Is there a complete gap above band 4 of a tetragonal lattice with space group P4₂/ncm?

An atom in the infinite continuum has H = −∇² + V with

V = −6 cos x cos y cos z − 1.5 (sin x sin 2z + sin y sin 2z).

The coordinates are the phases bᵢ·r of the cell's reciprocal basis, so ∇² = ∂x² + ∂y² + 0.75∂z², with energies in units of ħ²b₁²/2m. Reciprocal vectors G = (h, j, l) have integer entries, and |G|² = h² + j² + 0.75l². Bound Δ = min E₅(k) − max E₄(k), over the whole Brillouin zone of the primitive cell.

Bounds are rounded outwards (lower ones down, upper ones up), and squared distances are rounded up. Percentages and bounds on Δ come from the printed numbers, unless marked “before rounding” or “by slope”.

Term by term V ≥ −(6×1 + 1.5×2) = −9, and subdividing the cell proves V ≥ v = −6.01. Treated as separate oscillators (uncertified), the wells give Δ ≈ 1.7.

well at (in units of π) | per primitive cell | V | curvatures κ | quanta √(2κ) | lowest level
(0, 0, 0) | 4 | −6.00 | 1.50, 6.00, 9.00 | 1.73, 3.46, 4.24 | −1.29

Symmetry and time reversal leave 1/16 of the zone, a polyhedron with corners Γ = (0, 0, 0), Z = (0, 0, 1/2), X = (1/2, 0, 0), R = (1/2, 0, 1/2), M = (1/2, 1/2, 0) and A = (1/2, 1/2, 1/2), where |k|² ≤ 11/16. Plane waves up to a cutoff give upper bounds. On the rest H(k) ≥ d(G) = (|G| − |k|max)² − 6.01. If every d exceeds −0.1, subtracting Σ V|G⟩⟨G|V/(d + 0.1) over them (Schur) gives a lower matrix, whose levels below −0.1 are lower bounds at every k. Where a coarse search puts the edges, the two matrices give:

G² up to | waves | least d | E₄ at Z | E₅ at Γ
3 | 29 | (√4 − 0.829)² − 6.01 ≈ −4.6 | ≤ −0.71, no lower bound | ≤ 0.30, no lower bound
5.75 | 81 | (√6.75 − 0.829)² − 6.01 ≈ −2.9 | ≤ −1.45, no lower bound | ≤ −0.20, no lower bound
9.75 | 147 | (√10 − 0.829)² − 6.01 ≈ −0.6 | ≤ −1.62, no lower bound | ≤ −0.41, no lower bound
14.75 | 277 | (√15.75 − 0.829)² − 6.01 ≈ 3.8 | [−1.704, −1.668] | [−0.460, −0.439]
20 | 455 | (√20.75 − 0.829)² − 6.01 ≈ 7.9 | [−1.6803, −1.6776] | [−0.4462, −0.4447]

With 455 waves, the symmetry points and corners show that Δ ≤ −0.44 + 1.69 = 1.25:

k | levels for V = 0 | lower bands, roughly | E₄ | E₅
Γ | 0, 3/4 (×2), 1 (×4) | −1.8, −1.7, −1.7 | [−1.69, −1.67] | [−0.45, −0.44]
Z | 3/16 (×2), 19/16 (×8) | −1.8, −1.8, −1.7 | [−1.69, −1.67] | [−0.37, −0.35]
X | 1/4 (×2), 1 (×4) | −1.8, −1.8, −1.7 | [−1.71, −1.70] | [−0.25, −0.24]
R | 7/16 (×4), 23/16 (×8) | −1.7, −1.7, −1.7 | [−1.74, −1.73] | [−0.19, −0.18]
M | 1/2 (×4), 5/4 (×8) | −1.8, −1.7, −1.7 | [−1.72, −1.71] | [−0.36, −0.35]
A | 11/16 (×8) | −1.7, −1.7, −1.7 | [−1.72, −1.71] | [−0.37, −0.36]

In between, use that H(k) − |k|² is affine in k. Cut the domain into eight cells and freeze the four lowest states of each centre. Their top Ritz value is at least E₄ and convex in k, so the corners prove E₄ ≤ −1.52:

corners (worst 6 cells) | top Ritz value there
Γ, X, R, (1/4, 1/4, 1/4) | −1.52, −1.63, −1.60, −1.64
Γ, Z, R, (1/4, 1/4, 1/4) | −1.55, −1.59, −1.57, −1.64
(1/4, 1/4, 1/4), X, M, A | −1.65, −1.56, −1.63, −1.59
(1/4, 1/4, 1/4), X, R, A | −1.64, −1.58, −1.65, −1.57
(1/4, 1/4, 1/4), Z, R, (1/4, 1/4, 1/2) | −1.65, −1.57, −1.63, −1.67
Γ, X, (1/4, 1/4, 0), (1/4, 1/4, 1/4) | −1.57, −1.61, −1.67, −1.65

For E₅, cut the domain afresh, and in each cell add to the lower matrix a large multiple of the projector on the centre's four lowest states. That has rank four, so the least eigenvalue μ is still at most E₅. For any point c, μ − |k − c|² is concave in k, so its least value at the corners bounds the whole cell. With rounded entries this gives E₅ ≥ −0.55:

corners (worst 6 cells) | μ there | c | squared distance to c | least difference
Γ, Z, R, (1/4, 1/4, 1/4) | −0.52, −0.40, −0.28, −0.39 | (0.11, 0, 0.11) | 0.03, 0.13, 0.27, 0.10 | −0.55
Γ, X, R, (1/4, 1/4, 1/4) | −0.50, −0.30, −0.29, −0.40 | (0.13, 0, 0.13) | 0.03, 0.15, 0.24, 0.09 | −0.53
(1/4, 1/4, 1/4), X, R, A | −0.40, −0.32, −0.24, −0.44 | (0.5, 0.32, 0.32) | 0.08, 0.18, 0.13, 0.06 | −0.50
Γ, X, (1/4, 1/4, 0), (1/4, 1/4, 1/4) | −0.48, −0.28, −0.40, −0.40 | (0.07, 0.07, 0.07) | 0.02, 0.20, 0.07, 0.09 | −0.50
(1/4, 1/4, 1/4), X, M, A | −0.39, −0.31, −0.40, −0.43 | (0.5, 0.34, 0.29) | 0.08, 0.18, 0.09, 0.06 | −0.49
(1/4, 1/4, 1/4), (1/4, 1/4, 1/2), R, A | −0.40, −0.38, −0.24, −0.43 | (0.4, 0.4, 0.4) | 0.07, 0.06, 0.18, 0.03 | −0.47

Conversely, E₄ ≥ −1.6801 at Γ and E₅ ≤ −0.4447 there too, so Δ ≤ 1.2354. The slack is the distance to that, as a share of its size. Now bisect the worst cell repeatedly, each half keeping its parent's bound if that is better. Here the corner values and distances aren't rounded. For comparison, the last column uses only that √(E + 6.01) has slope at most 1 in k, with at least as many cells.

cells | max E₄ ≤ | min E₅ ≥ | Δ ≥ | slack | time | Δ ≥, by slope
3 + 3 | −1.44 | −0.70 | 0.74 | 40% | 0.4 s | −2.80
8 + 8 | −1.52 | −0.54 | 0.98 | 21% | 1.4 s | −1.88
40 + 40 | −1.636 | −0.448 | 1.188 | 3.8% | 8.5 s | −0.68
200 + 40 | −1.670 | −0.448 | 1.222 | 1.1% | 14 s | 0.25
800 + 40 | −1.6772 | −0.4474 | 1.2298 | 0.45% | 35 s | 0.66

So 1.2298 ≤ Δ ≤ 1.2354, and the gap is complete. Before rounding, the cutoff's uncertainty in the two levels behind the upper bound makes up 58% of this interval. The cells that could still hold the edges are too spread out to locate them. The oscillator estimate is about 1.4 times the gap.

The same proof at other depths gives:

V scaled by | max E₄ | min E₅ | Δ
0.25 | [0.69, 0.70] | [0.67, 0.68] | [−0.03, −0.01]
0.5 | [0.00, 0.02] | [0.44, 0.45] | [0.42, 0.45]
0.75 | [−0.80, −0.78] | [0.06, 0.08] | [0.84, 0.88]
1 | [−1.6801, −1.6772] | [−0.4474, −0.4447] | [1.2298, 1.2354]

The gap opens between 0.25 and 0.5 times this depth.